The Hartree–Fock weight in quartet BeP, from energy moments

BeP has a bond of 2.08 Å, with z pointing from Be to P. Ĥ is the Coulomb Hamiltonian of 7 electrons (12 more are frozen) in 8 orbitals: 5σ² 6σ² 2π² 7σ¹ of Hartree–Fock (ROHF) in cc-pVTZ, and the 3 virtual combinations closest to the ANO-RCC-MB space. Its rounded integrals define a finite-basis problem, not the continuum one. Energies are in mEh, with totals counted from E(ROHF) = −355.322 Eh. The spin-averaged Fock levels are 5σ −728 (80% on P), 6σ −388 (80% on P), 2π −165 (91% on P), 7σ −116 (97% on Be), 3π 135 (91% on Be) and 8σ 352 (63% on Be). Percentages are uncertified weights of orbitals on atoms and, below, of vectors in excitations i → a of the ROHF determinant (only the largest are listed).

ψ is the lowest of 352 ⁴A₂ states (in C₂v), with energy E₀. Bound w = |⟨Φ|ψ⟩|², for the ROHF determinant Φ, from its Lanczos coefficients a_k (diagonal) and b_k, which encode its energy moments, and a sharp floor under the second level. Bounds are rounded outwards. Widths are taken from the printed bounds; other table entries, intermediate steps and diagnostics use unrounded values.

As exceptions, (V/D)², the share of the variance and the share of the slack come from the printed numbers.

The second ⁴A₂ level (64% 6σ → 7σ), rounded down, is β = 125. A verified Cholesky factorization of Ĥ − β plus a rank-one term proves that only ψ lies below it (this step needs the whole matrix, and is not timed below). So w is Φ's whole weight below 125. These are the heaviest excitations in ψ, each with the norm V and mean energy D of its part of ĤΦ, and the first-order weight (V/D)² (all uncertified):
excitation | coupling V | energy D | (V/D)² | weight in ψ
6σ 7σ → 3π² | 31 | 421 | 0.0054 | 0.0094
6σ → 7σ | 0 | – | 0 | 0.0056
6σ 2π → 3π 8σ | 53 | 847 | 0.0039 | 0.0045
6σ → 8σ | 18 | 424 | 0.0018 | 0.0041
6σ 7σ → 2π 3π | 11 | 219 | 0.0025 | 0.0041

Their V² make up 22% of the variance, b₁² = 138.61². With a₁ = 0, Cantelli's inequality gives w ≥ 125²/(125² + 138.61²) ≈ 0.448. Next, a₂ = 932.56, so the Ritz values are 466.28 ∓ √(466.28² + 138.61²) = −20.17 and 952.73. As E₀ is below the first, averaging (Ĥ − 952.73)² in Φ gives w ≤ (138.61² + 952.73²)/972.90² ≈ 0.980 (Gauss). For the other side, the pivots of the Lanczos matrix minus β start from d₁ = −125, with d₂ = 932.56 − 125 + 138.61²/125 = 961.3. Closing the chain with a* = β + b₂²/d₂ = 125 + 417.66²/961.3 = 306.5 makes β an eigenvalue, with the levels −40.8, 125 and 1154.8 (Gauss–Radau) and the lowest eigenvector (1, −0.2943, 0.3539). No spectrum with these moments has less weight below β (Chebyshev–Markov–Stieltjes), so w ≥ 1/(1 + 0.2943² + 0.3539²) ≈ 0.825.

Repeating this for 10 steps (2 ms to find a_k and b_k), the lowest levels also enclose E₀ (Lehmann, Ritz). The last column uses the uncertified w = 0.94725:
k | a_k | b_k | d_k | a* | E₀ ≥ | E₀ ≤ | w ≥ | w ≤ | width/(1 − w)
1 | 0 | 139 | −125 | −29 | −153.8 | 0 | 0.448 | 1 | 10
2 | 933 | 418 | 961 | 306 | −40.8 | −20.1 | 0.825 | 0.980 | 2.9
3 | 1270 | 673 | 964 | 594 | −29.3 | −23.3 | 0.913 | 0.970 | 1.1
4 | 1502 | 942 | 908 | 1102 | −27.2 | −24.5 | 0.932 | 0.964 | 0.61
5 | 1990 | 939 | 888 | 1119 | −26.6 | −25.2 | 0.940 | 0.958 | 0.34
6 | 2075 | 1029 | 956 | 1233 | −26.27 | −25.67 | 0.9437 | 0.9534 | 0.18
7 | 2135 | 969 | 902 | 1167 | −26.16 | −25.88 | 0.9453 | 0.9506 | 0.10
8 | 2147 | 1021 | 980 | 1188 | −26.11 | −25.98 | 0.9462 | 0.9490 | 0.053
9 | 2242 | 1076 | 1054 | 1222 | −26.082 | −26.022 | 0.9467 | 0.9482 | 0.028
10 | 2112 | 898 | 890 | 1031 | −26.070 | −26.043 | 0.94702 | 0.94771 | 0.013

At k = 3, 60% of the slack is in the lower bound, whose spectrum puts 0.067 at 125. The true second level has 0.015, and the heaviest excited levels have 0.015 at 126 (64% 6σ → 7σ), 0.0066 at 188 (60% 6σ 7σ → 2π 3π) and 0.0028 at 206 (53% 2π → 3π), uncertified. Lowering β to 49 or 4 would leave w ≥ 0.790 or 0.385. Knowing E₀ = −26.06 would give Eckart's w ≥ 125/151.06 ≈ 0.827, and Gordon's w ≤ 1/(1 + (26.06/138.61)²) ≈ 0.966, and then [0.930, 0.957] at k = 2, [0.9424, 0.9516] at k = 3 and [0.9451, 0.9492] at k = 4.

Varying Be–P, with new orbitals each time:
Be–P | b₁ | a₂ | b₂ | β | w ≥ (Cantelli) | w at k = 2 | w later | heaviest excitation
1.80 Å | 140 | 1071 | 463 | 156 | 0.554 | [0.873, 0.984] | [0.9619, 0.9645] at k = 7 | 0.51% 6σ 7σ → 3π²
2.08 Å | 139 | 933 | 418 | 125 | 0.448 | [0.825, 0.980] | [0.9462, 0.9490] at k = 8 | 0.94% 6σ 7σ → 3π²
2.40 Å | 136 | 754 | 392 | 81 | 0.261 | [0.675, 0.971] | [0.9013, 0.9040] at k = 10 | 2.0% 6σ → 8σ

So w falls at each step from 1.80 Å to 2.40 Å.